The order of the low levels of H₆⁴⁺ (regular hexagon, R = 2 bohr)

Two electrons move in the continuum around fixed nuclei: H(1), H(2), H(3), H(4), H(5) and H(6) go round a regular hexagon of side R, where R = 2. In atomic units Ĥ = h₁ + h₂ + 1/r₁₂, with h = −∇²/2 − 1/r_H(1) − 1/r_H(2) − 1/r_H(3) − 1/r_H(4) − 1/r_H(5) − 1/r_H(6). Energies omit the nuclear repulsion, 6·1/2 + 6·1/3.464 + 3·1/4 ≈ 5.482. The point group is D6h, with H(1) at (2.00, 0, 0) and the others placed by symmetry. Levels are numbered 1¹A₁g, 2¹A₁g, … in each sector. How much of their order can be proved?

Bounds are rounded outwards (lower ones down, upper ones up). Gaps come from the printed numbers.

The states of h below −0.92 are counted by the eigenvalues above 1 of its Birman–Schwinger kernel. Expanding that in 1224 Sturmians, with a bound on the rest, shows that eigenvalue number 24 is at most 0.964, so there are only 23: 4×a₁g + 3×e₁u + 2×e₂g + 3×a₂u + b₁u + e₁g + b₂u + e₂u. Gaussian orbitals |i⟩ approximate those, and e₁g + a₁g + b₁u + e₁u + b₂u more allow for correlation. Bounds on their residuals prove h ≥ Σ eᵢ|i⟩⟨i| − 0.92(1 − P), where P projects on all 30. These are the main ones used below, with their radius about the centre of charge and their e:

orbital | √⟨r²⟩ | e
1a₁g | 1.88 | −2.6537
1e₁u | 2.17 | −2.3469
1e₂g | 2.44 | −1.8955
1a₂u | 2.37 | −1.7318
2a₁g | 2.6 | −1.6153
1b₁u | 2.7 | −1.4984

Without repulsion a configuration has its bare energy, the sum of its e. A state with an electron outside P is only known to lie above −2.6537 − 0.92 = −3.5737, a ceiling on every bound from these orbitals. Bazley's projection restores part of the repulsion: by Cauchy–Schwarz, 1/r₁₂ is at least the operator that is (Q r₁₂ Q)⁻¹ on a set Q of configurations and 0 elsewhere, so that replacement lowers every level. Here Q holds all 900 products, and the true Ĥ in the same space gives upper bounds (22 s). Each gap is relative to the level's distance below the one-electron ion at −2.653.

level | leading configuration (uncertified) | its bare energy | lower | upper | gap
1¹A₁g | (1a₁g)² 92% | −2.6537 − 2.6537 = −5.3074 | −4.866 | −4.856 | 0.45%
1³E₁u | 1a₁g 1e₁u 98% | −2.6537 − 2.3469 = −5.0006 | −4.669 | −4.665 | 0.20%
1¹E₁u | 1a₁g 1e₁u 91% | −2.6537 − 2.3469 = −5.0006 | −4.483 | −4.460 | 1.3%
1¹E₂g | (1e₁u)² 72% | −2.3469 − 2.3469 = −4.6938 | −4.358 | −4.354 | 0.24%
1³A₂g | (1e₁u)² 98% | −2.3469 − 2.3469 = −4.6938 | −4.329 | −4.322 | 0.42%
2¹A₁g | (1e₁u)² 86% | −2.3469 − 2.3469 = −4.6938 | −4.210 | −4.177 | 2.2%
1³E₂g | 1a₁g 1e₂g 98% | −2.6537 − 1.8955 = −4.5492 | −4.189 | −4.177 | 0.79%
2¹E₂g | 1a₁g 1e₂g 66% | −2.6537 − 1.8955 = −4.5492 | −4.047 | −4.000 | 3.5%
1³A₂u | 1a₁g 1a₂u 97% | −2.6537 − 1.7318 = −4.3855 | −4.035 | −4.026 | 0.66%
1¹A₂u | 1a₁g 1a₂u 93% | −2.6537 − 1.7318 = −4.3855 | −3.981 | −3.963 | 1.4%
1³B₁u | 1e₁u 1e₂g 87% | −2.3469 − 1.8955 = −4.2424 | −3.975 | −3.970 | 0.38%
1³B₂u | 1e₁u 1e₂g 98% | −2.3469 − 1.8955 = −4.2424 | −3.964 | −3.959 | 0.38%
1³A₁g | 1a₁g 2a₁g 96% | −2.6537 − 1.6153 = −4.2690 | −3.915 | −3.903 | 0.96%
1¹B₁u | 1a₁g 1b₁u 57% | −2.6537 − 1.4984 = −4.1521 | −3.896 | −3.885 | 0.89%
2³E₁u | 1e₁u 1e₂g 97% | −2.3469 − 1.8955 = −4.2424 | −3.877 | −3.862 | 1.2%
3¹A₁g | 1a₁g 2a₁g 87% | −2.6537 − 1.6153 = −4.2690 | −3.847 | −3.817 | 2.6%
2¹E₁u | 1e₁u 1e₂g 77% | −2.3469 − 1.8955 = −4.2424 | −3.821 | −3.784 | 3.3%
1¹B₂u | 1e₁u 1e₂g 84% | −2.3469 − 1.8955 = −4.2424 | −3.806 | −3.779 | 2.4%
1¹E₁g | 1e₁u 1a₂u 52% | −2.3469 − 1.7318 = −4.0787 | −3.781 | −3.775 | 0.53%
2³B₁u | 1a₁g 1b₁u 86% | −2.6537 − 1.4984 = −4.1521 | −3.778 | −3.744 | 3.1%
1³E₁g | 1e₁u 1a₂u 57% | −2.3469 − 1.7318 = −4.0787 | −3.756 | −3.749 | 0.64%

The same calculation puts every other level at −3.689 or above, so exactly 6·1 + 5·2 + 6·3 + 4·6 = 58 states lie lower, counting each level's spin and spatial degeneracy. The proved order is 1¹A₁g < 1³E₁u < 1¹E₁u < 1¹E₂g < 1³A₂g < {2¹A₁g, 1³E₂g} < {2¹E₂g, 1³A₂u} < {1¹A₂u, 1³B₁u, 1³B₂u} < 1³A₁g < 1¹B₁u < 2³E₁u < {3¹A₁g, 2¹E₁u, 1¹B₂u, 1¹E₁g, 2³B₁u, 1³E₁g}, with chains of overlapping enclosures in braces. Within braces, 1³B₁u lies below 1³B₂u; 3¹A₁g lies below 1¹B₂u and 1¹E₁g; 2¹E₁u lies below 1¹E₁g and 2³B₁u; 1¹B₂u lies below 2³B₁u and 1³E₁g; 1¹E₁g lies below 1³E₁g. Repulsion puts 1¹B₁u below 3¹A₁g, although 1a₁g 1b₁u starts 0.1169 above 1a₁g 2a₁g.

Separate Temple–Lehmann bounds with correlated Gaussians narrow 1¹A₁g to [−4.85800352, −4.85799445], 1³E₁u to [−4.6658852, −4.6658606], 1¹E₁u to [−4.4648520, −4.4647887], 1¹E₂g to [−4.35494, −4.35468] and 2¹E₂g to [−4.01307, −4.01235]. That sharpens the order to 1¹A₁g < 1³E₁u < 1¹E₁u < 1¹E₂g < 1³A₂g < {2¹A₁g, 1³E₂g} < 1³A₂u < 2¹E₂g < {1¹A₂u, 1³B₁u, 1³B₂u} < 1³A₁g < 1¹B₁u < 2³E₁u < {3¹A₁g, 2¹E₁u, 1¹B₂u, 1¹E₁g, 2³B₁u, 1³E₁g}. Within braces, 1³B₁u lies below 1³B₂u; 3¹A₁g lies below 1¹B₂u and 1¹E₁g; 2¹E₁u lies below 1¹E₁g and 2³B₁u; 1¹B₂u lies below 2³B₁u and 1³E₁g; 1¹E₁g lies below 1³E₁g.

Where one configuration makes up at least half of both a triplet and a singlet of the same symmetry, the best of these enclosures test Hund's rule. The means are those of the pure configuration in each spin:

configuration | levels | ⟨r₁₂⟩ | ⟨1/r₁₂⟩ | singlet − triplet | lower level
1a₁g 1e₁u | 1³E₁u, 1¹E₁u | 3.21, 2.10 | 0.348, 0.624 | [0.2010086, 0.2010965] | triplet
1a₁g 1e₂g | 1³E₂g, 2¹E₂g | 2.93, 2.78 | 0.388, 0.510 | [0.16393, 0.17665] | triplet
1a₁g 1a₂u | 1³A₂u, 1¹A₂u | 3.02, 2.65 | 0.379, 0.476 | [0.045, 0.072] | triplet
1e₁u 1e₂g | 1³B₂u, 1¹B₂u | 3.73, 2.35 | 0.290, 0.534 | [0.153, 0.185] | triplet
1a₁g 2a₁g | 1³A₁g, 3¹A₁g | 2.98, 2.81 | 0.389, 0.512 | [0.056, 0.098] | triplet
1e₁u 1e₂g | 2³E₁u, 2¹E₁u | 3.04, 2.98 | 0.392, 0.493 | [0.041, 0.093] | triplet
1a₁g 1b₁u | 2³B₁u, 1¹B₁u | 3.06, 3.01 | 0.385, 0.457 | [−0.152, −0.107] | singlet
1e₁u 1a₂u | 1³E₁g, 1¹E₁g | 3.04, 2.99 | 0.376, 0.416 | [−0.032, −0.019] | singlet